Building the Kantorovich potential of three electrons on 9 sites of a face-centred cubic lattice

A finite lattice model has three electrons, at most one per site. With coordinates in units of 1/√2, the sites are A (0,0,0), B (0,1,1), C (1,1,2), D (2,4,2), E (2,1,3), F (1,2,3), G (2,3,3), H (1,1,4), J (0,2,4). The Coulomb pair energy 60/r is rounded to w = 60, 42, 35, 30, 27, 24, 23, 20, 19, 18, 17 at squared distances r² = 1, 2, 3, 4, 5, 6, 7, 9, 10, 11, 12. The mean occupations are ρ = A 0.2, B 0.2, C 0.2, D 0.2, E 0.4, F 0.4, G 0.2, H 0.8, J 0.4. A plan is a mixture of configurations (lists of occupied sites) with these means, and V is the least mean repulsion of any plan. No quantum state with these occupations has less.

The pair energies are
   B  C  D  E  F  G  H  J
A 60 35 17 23 23 18 20 19
B    60 23 30 35 24 27 27
C       27 60 60 35 42 35
D          27 35 60 23 24
E             60 42 60 35
F                60 60 60
G                   35 35
H                      60

Given any potential u on the sites, call a configuration's repulsion minus its sum of u its net energy. If c is the lowest of the 84 net energies, averaging gives V ≥ c + Σ u_i ρ_i. Start from the Hartree potential Σ_{j≠i} w_ij ρ_j, rounded: u = A 68, B 92, C 127, D 78, E 122, F 139, G 110, H 101, J 114. The lowest is CGJ, with c = 105 − 127 − 110 − 114 = −246, so V ≥ −246 + 325.8 = 79.8.

If every lowest configuration has at most k electrons in a set S, but ρ(S) > k, raising u on S by δ gains δ(ρ(S) − k), until a fuller configuration ties. Each step scans many sets for an S with a large gain. It lists the configurations that are lowest, then one that ties with them soonest and its present net energy.
1. S = FH has ρ = 1.2 but gets none from CGJ. BEF has 1 there, at 125 − 92 − 122 − 139 = −228, so δ = 18. Now u = (68, 92, 127, 78, 122, 157, 110, 119, 114), c = −246, V ≥ 101.4.
2. S = DEHJ has ρ = 1.8 but gets 1 from BEF, BFH, CGJ. EFJ has 2 there, at 155 − 122 − 157 − 114 = −238, so δ = 8. Now u = (68, 92, 127, 86, 130, 157, 110, 127, 122), c = −254, V ≥ 107.8.
3. S = EH has ρ = 1.2 but gets at most 1 from BEF, BFH, CGJ, EFJ. EFH has 2 there, at 180 − 130 − 157 − 127 = −234, so δ = 20. Now u = (68, 92, 127, 86, 150, 157, 110, 147, 122), c = −274, V ≥ 111.8.
4. S = HJ has ρ = 1.2 but gets at most 1 from BEF, BFH, EFH, EFJ. EHJ has 2 there, at 155 − 150 − 147 − 122 = −264, so δ = 10. Now u = (68, 92, 127, 86, 150, 157, 110, 157, 132), c = −284, V ≥ 113.8.
5. S = A has ρ = 0.2 but gets none from BFH, EFH, EFJ, EHJ. AFH has 1 there, at 103 − 68 − 157 − 157 = −279, so δ = 5. Now u = (73, 92, 127, 86, 150, 157, 110, 157, 132), c = −284, V ≥ 114.8.
6. S = ABCDGJ has ρ = 1.4 but gets at most 1 from AFH, BFH, EFH, EFJ, EHJ. BEJ has 2 there, at 92 − 92 − 150 − 132 = −282, so δ = 2. Now u = (75, 94, 129, 88, 150, 157, 112, 157, 134), c = −286, V ≥ 115.6.

The lowest configurations can now be mixed into ρ, and such a plan attains the bound:
probability | configuration | repulsion | sum of u
0.2 | AFH | 23 + 20 + 60 = 103 | 389
0.2 | BFH | 35 + 27 + 60 = 122 | 408
0.2 | CGH | 35 + 42 + 35 = 112 | 398
0.2 | DEJ | 27 + 24 + 35 = 86 | 372
0.2 | EHJ | 60 + 35 + 60 = 155 | 441
Hence V = 0.2·103 + 0.2·122 + 0.2·112 + 0.2·86 + 0.2·155 = 115.6, which is 47.48 below the mean field, Σ_{i<j} w_ij ρ_i ρ_j = 163.08. Relative to that 47.48, the gap was 75% initially, 30% after step 1, 8.0% after step 3 and 1.7% after step 5.

An error in the potential leaves the bound valid, at this price:
change | a lowest configuration | change in c | change in Σ u_i ρ_i | loss
u_H + 5 | AFH | −5 | 4 | 1
u_H − 5 | BEJ | 0 | −4 | 4
u_F + 5 | AFH | −5 | 2 | 3
u_F − 5 | BEJ | 0 | −2 | 2
u_A + 5 | AFH | −5 | 1 | 4
u_A − 5 | BEJ | 0 | −1 | 1
u_C + 5 | CGH | −5 | 1 | 4
u_C − 5 | AFH | 0 | −1 | 1